Is there a gap in a qubit chain with the moves 0101 ↔ 1100 and 0111 ↔ 1111?

Each site of an infinite chain has the states |0⟩, |1⟩, and H = Σhᵢ, where hᵢ acts on 4 consecutive sites as P₁ + P₂ + P₃, with orthogonal projectors on
P₁: 3|0101⟩ − 2|1100⟩
P₂: 3|0111⟩ − |1111⟩
P₃: the span of |0110⟩, |1101⟩
Bound Δ, the infimum of the positive spectrum over all finite defects and domain walls between zero-energy states.

All bounds are rounded outwards (lower ones down, upper ones up). The percentage width comes from the printed bounds, as does the percentage after “at least”, which is rounded down.

Up to period 3, the repeating patterns on which no term acts are 0 and 001.

Upper bounds. H maps a finite defect in such patterns only to other shapes and positions of it, and any positive level among these is at least Δ (z is the Bloch phase per step, tried at ±1). A search of hundreds of defects for low levels gave these examples:
- …000 11010011 000… and …000 1101000101 000… form a closed class, which stays in place. On it 13H = [[43,−6], [−6,35]]. Here the lowest level is (39 − 2√13)/13 ≤ 2.446.
- …010010 1 100100… only hops, in steps of 3. On it 13H = 26 − 6z − 6z⁻¹. At z = 1 this is 14/13.
- …000 11 000… and …000 101 000… form a closed class, which stays in place. On it 13H = [[17,−6], [−6,9]]. Here the lowest level is (13 − 2√13)/13 ≤ 0.4453.

On 5 sites, h₁+h₂ splits the strings on which it acts into connected classes:
00101 01100: [[9,−6], [−6,17]]/13, characteristic polynomial 13x² − 26x + 9, eigenvalues (13 − 2√13)/13, (13 + 2√13)/13
00110 (and 4 more with this spectrum): 1
00111 01111 10111 11111: [[9,−3,0,0], [−3,10,0,−3], [0,0,9,−3], [0,−3,−3,2]]/10, characteristic polynomial x(x − 1)(10x² − 20x + 9), eigenvalues 0, (10 − √10)/10, 1, (10 + √10)/10
01010 11000 (and 3 more with this spectrum): [[9,−6], [−6,4]]/13, eigenvalues 0, 1
01101: 2

On 7 sites, h₁+h₂+h₃+h₄ has these lowest classes:
0000101 0001100 (and 6 more with this spectrum): [[9,−6], [−6,17]]/13, characteristic polynomial 13x² − 26x + 9, eigenvalues (13 − 2√13)/13, (13 + 2√13)/13
the 18 strings connected to 0000111: eigenvalues 0.0801, 0.161, 0.509, 0.581, …
the 9 strings connected to 0001110: eigenvalues 0.0440, 0.562, 0.701, 0.874, …
the 10 strings connected to 0010101: eigenvalues 0.0893, 0.197, 0.620, 0.976, …
0100101 0101100 1100100: [[9,−6,0], [−6,26,−6], [0,−6,4]]/13, characteristic polynomial 169x³ − 507x² + 302x − 36, eigenvalues 0.160, 0.593, 2.25
0101010 0111000 1100010 1101010 1111000 (and 1 more with this spectrum): [[180,−60,−60,0,0], [−60,157,0,0,−39], [−60,0,40,0,0], [0,0,0,220,−60], [0,−39,0,−60,53]]/130, characteristic polynomial (x − 1)(10985x⁴ − 43940x³ + 49660x² − 11440x + 648), eigenvalues 0.0871, 0.196, 1, 1.80, …
0101101 1100101 1101100: [[35,−6,0], [−6,13,−6], [0,−6,30]]/13, characteristic polynomial 169x³ − 1014x² + 1823x − 870, eigenvalues 0.753, 2.41, 2.84
1010110 1110010: [[22,−6], [−6,4]]/13, characteristic polynomial 13x² − 26x + 4, eigenvalues (13 − 3√13)/13, (13 + 3√13)/13

Lower bounds. Let εₘ be the least nonzero level of m consecutive terms with open ends. Terms more than 3 apart commute, so their products are ≥ 0, and ‖h‖ ≤ 1. Squaring the block and adding its translates, as Knabe did, then gives Δ ≥ (mεₘ − 3²)/(m − 3), which no length below makes positive. More flexibly, a semidefinite program makes Σᵢⱼhᵢhⱼ/(m − |i − j|) − γΣhᵢ/m + Y⊗1 − 1⊗Y ≥ 0 on the block, where Y acts on the excited states of m − 1 terms, within each class of strings that they connect. Over all translates Y cancels and only distant products are missing, so H² ≥ γH and Δ ≥ γ.
m | largest matrix | εₘ ≥ | in the class of | unknowns in Y | γ | seconds
4 | 18 | 0.0440 | 0001110 | 97 | fails (≈ −0.50) | 0.06
5 | 36 | 0.0870 | 01010100 | 375 | 0.308 | 0.3
6 | 73 | 0.0870 | 010101000 | 1422 | 0.445299 | 1
7 | 146 | 0.0870 | 0101010000 | – | not run | 0.07
8 | 292 | 0.0870 | 01010100000 | – | not run | 0.1

What mattered at m = 6. Each version of that inequality is limited by a worst block state (uncertified), whose products at distance 0, 1, … add up to about the best γ, in units of its energy. With Y = 0 it has 17, 19, 30, 15, 19, <1% of its energy on successive terms, whereas Y forces equal shares.
version | % of its energy in the leading parts of h | products by distance | γ
Y = 0 | P₃: 51, P₂: 47, P₁: 2 | 1.000, 0.157, −1.259, −0.303, 0.020, 0.0003 | none
no products beyond distance 3 | P₂: 48, P₃: 30, P₁: 22 | 1.000, −0.141, −0.516, −0.130 | 0.213
full | P₁: 50, P₃: 50 | 1.000, −0.555, ≈0, ≈0, ≈0, ≈0 | 0.445299

So 0.445299 ≤ Δ ≤ 0.4453, a width of under 0.001% of the upper bound. The level ε₈ ≤ 0.0871, with 50, ≈0, 50, ≈0, ≈0, ≈0, ≈0, ≈0% of its energy on successive terms (averaged over its degenerate states), lies at least 80% below Δ: the ends put it inside the bulk gap.